Adsorbed layer on the Lieb lattice, with V₁, W₁, W₂, ε_A and ε_B

The infinite Lieb lattice consists of the integer points (x, y) with no odd coordinate (type A) or one (type B), with metric R² = x² + y². Each site has an occupation n = 0 or 1, and H = Σ V nᵢnⱼ + Σ W nᵢnⱼnₖ, counting each pair once, with couplings labelled by symmetry class. A particle also costs ε_A on type A and ε_B on type B. The particles model adatoms on the top (A) and bridge (B) sites of an fcc(100) face, ignoring any lower symmetry of the substrate. W₁ acts on every image of the right triangle (0,0), (1,0), (0,1) (4/3 per site). W₂ acts on every image of the straight row (0,0), (1,0), (2,0) (2/3 per site).

class | R² | example | pairs per site
1 | 1 | (0,0) to (1,0), A–B | 4/3

Bound the least energy per site E₀ at each coverage θ from 0 to 1, for (V₁, W₁, W₂, ε_A, ε_B) = (6, −1, 1, 0, 6), (10, 1, 1, 7, 0), (20, 1, −5, 0, 19), (10, 1, −2, 3, 0) and (−10, 3, 1, 1, 0).

With spatial averages θ = ⟨n⟩, P = ⟨nᵢnⱼ⟩ and T = ⟨nᵢnⱼnₖ⟩, the energy per site is E = (4/3)V₁P₁ + (4/3)W₁T₁ + (2/3)W₂T₂ + (1/3)ε_A θ_A + (2/3)ε_B θ_B. An inequality that holds in every state of a small cluster can be averaged over all the cluster's symmetry images. That makes it a linear constraint on these moments in any configuration, periodic or not. Below, a, b, c, … are the values on a cluster's sites, in order, and brackets give the classes of their pairs. Coexisting domains of two structures attain the chord between their points (θ, E). Kanamori's method proves a chord to be E₀ by writing E minus the chord as a sum of nonnegative terms. Overall θ = (θ_A + 2θ_B)/3.

For (6, −1, 1, 0, 6), E = 4θ_B + 8P₁ − (4/3)T₁ + (2/3)T₂. A search of periodic cells suggests these structures, with moments (θ_A, θ_B, P₁, T₁, T₂):
I: the empty lattice; (0, 0, 0, 0, 0); θ = 0, E = 0
II: particles on type A and vacancies on type B; (1, 0, 0, 0, 0); θ = 1/3, E = 0
III: vacancies on type A and particles on type B; (0, 1, 0, 0, 0); θ = 2/3, E = 4
IV: vacancies only where x + y ≡ 0 mod 4 (6-site √2×√2 cell); (1/2, 1, 1/2, 1/2, 0); θ = 5/6, E = 22/3
V: the full lattice; (1, 1, 1, 1, 1); θ = 1, E = 34/3

On the right triangle a (0,0), b (1,0), c (0,1) [types ABB; ab, ac in class 1; abc in T₁], ⟨ab(1−c) + ac(1−b)⟩ = 2P₁ − 2T₁, so L₁ = P₁ − T₁ ≥ 0.
Chord I–II is exact, as E = (4/3)L₁ + 4θ_B + (20/3)P₁ + (2/3)T₂ ≥ 0.
On (0,0), (1,0) [types AB; in class 1], L₂ = ⟨(1−a)(1−b)⟩ = 1 − θ_A − θ_B + P₁ ≥ 0.
Chord II–III is exact, as E − (12θ − 4) = (4/3)L₁ + 4L₂ + (8/3)P₁ + (2/3)T₂ ≥ 0.
Chord III–IV is exact, as E − (20θ − 28/3) = (4/3)L₁ + (20/3)L₂ + (8/3)(1 − θ_B) + (2/3)T₂ ≥ 0.
On the straight row a (0,0), b (1,0), c (2,0) [types ABA; ab, bc in class 1; abc in T₂], L₃ = ⟨b(1−a)(1−c)⟩ = θ_B − 2P₁ + T₂ ≥ 0.
Chord IV–V is exact, as E − (24θ − 38/3) = (4/3)L₁ + 8L₂ + (2/3)L₃ + (14/3)(1 − θ_B) ≥ 0.

So at chemical potential μ the ground state has θ = 1/3 for 0 < μ < 12, θ = 2/3 for 12 < μ < 20 and θ = 5/6 for 20 < μ < 24. A linear program at fixed θ also bounds E₀, starting from the range that the one-site moments leave each term alone (Fréchet's inequalities). At the θ of II, III and IV these already give E₀ ≥ 0, 4 and 22/3, which they attain. The L add nothing there.

For (10, 1, 1, 7, 0), E = (7/3)θ_A + (40/3)P₁ + (4/3)T₁ + (2/3)T₂. The candidates are:
I: θ = 0, E = 0
III: θ = 2/3, E = 0
IV: θ = 5/6, E = 17/2
V: θ = 1, E = 53/3

Chord I–III is exact, as E = (7/3)θ_A + (40/3)P₁ + (4/3)T₁ + (2/3)T₂ ≥ 0.
On the sites of L₁, L₄ = ⟨a(1−b)(1−c)⟩ = θ_A − 2P₁ + T₁ ≥ 0.
Chord III–IV is exact, as E − (51θ − 34) = 16L₂ + (4/3)L₄ + 18(1 − θ_B) + (2/3)T₂ ≥ 0.
Chord IV–V is exact, as E − (55θ − 112/3) = (52/3)L₂ + (2/3)L₃ + (4/3)L₄ + 20(1 − θ_B) ≥ 0.
So θ = 2/3 for 0 < μ < 51 and θ = 5/6 for 51 < μ < 55.

For (20, 1, −5, 0, 19), E = (38/3)θ_B + (80/3)P₁ + (4/3)T₁ − (10/3)T₂. The candidates are:
I: θ = 0, E = 0
II: θ = 1/3, E = 0
III: θ = 2/3, E = 38/3
V: θ = 1, E = 112/3

On the sites of L₃, ⟨ab(1−c) + bc(1−a)⟩ = 2P₁ − 2T₂, so L₅ = P₁ − T₂ ≥ 0.
Chord I–II is exact, as E = (10/3)L₅ + (38/3)θ_B + (70/3)P₁ + (4/3)T₁ ≥ 0.
Chord II–III is exact, as E − (38θ − 38/3) = (38/3)L₂ + (10/3)L₅ + (32/3)P₁ + (4/3)T₁ ≥ 0.
Chord III–V is exact, as E − (74θ − 110/3) = 26L₂ + (4/3)L₄ + (10/3)L₅ + (32/3)(1 − θ_B) ≥ 0.
So θ = 1/3 for 0 < μ < 38 and θ = 2/3 for 38 < μ < 74.

For (10, 1, −2, 3, 0), E = θ_A + (40/3)P₁ + (4/3)T₁ − (4/3)T₂. The candidates are:
I: θ = 0, E = 0
III: θ = 2/3, E = 0
V: θ = 1, E = 43/3

Chord I–III is exact, as E = (4/3)L₅ + θ_A + 12P₁ + (4/3)T₁ ≥ 0.
Chord III–V is exact, as E − (43θ − 86/3) = (44/3)L₂ + (4/3)L₄ + (4/3)L₅ + 14(1 − θ_B) ≥ 0.
So θ = 2/3 for 0 < μ < 43.

For (−10, 3, 1, 1, 0), E = (1/3)θ_A − (40/3)P₁ + 4T₁ + (2/3)T₂. The candidates are:
I: θ = 0, E = 0
VI: vacancies only where y ≡ 1 mod 2 (3-site cell); (1, 1/2, 1/2, 0, 1/2); θ = 2/3, E = −6
V: θ = 1, E = −25/3

Chord I–VI is exact, as E + 9θ = 6L₃ + (10/3)L₄ + (16/3)L₅ + (2/3)T₁ ≥ 0.
Chord VI–V is exact, as E − (−7θ − 4/3) = (14/3)L₃ + 4L₄ + 4L₅ + (4/3)(1 − θ_A) ≥ 0.
So θ = 2/3 for −9 < μ < −7. At θ = 2/3 the linear program's bound, with Fréchet's inequalities always kept, drops from −6 to −74/9 without L₄. No other single L matters there.

The searches whose results were kept took 0.4 s.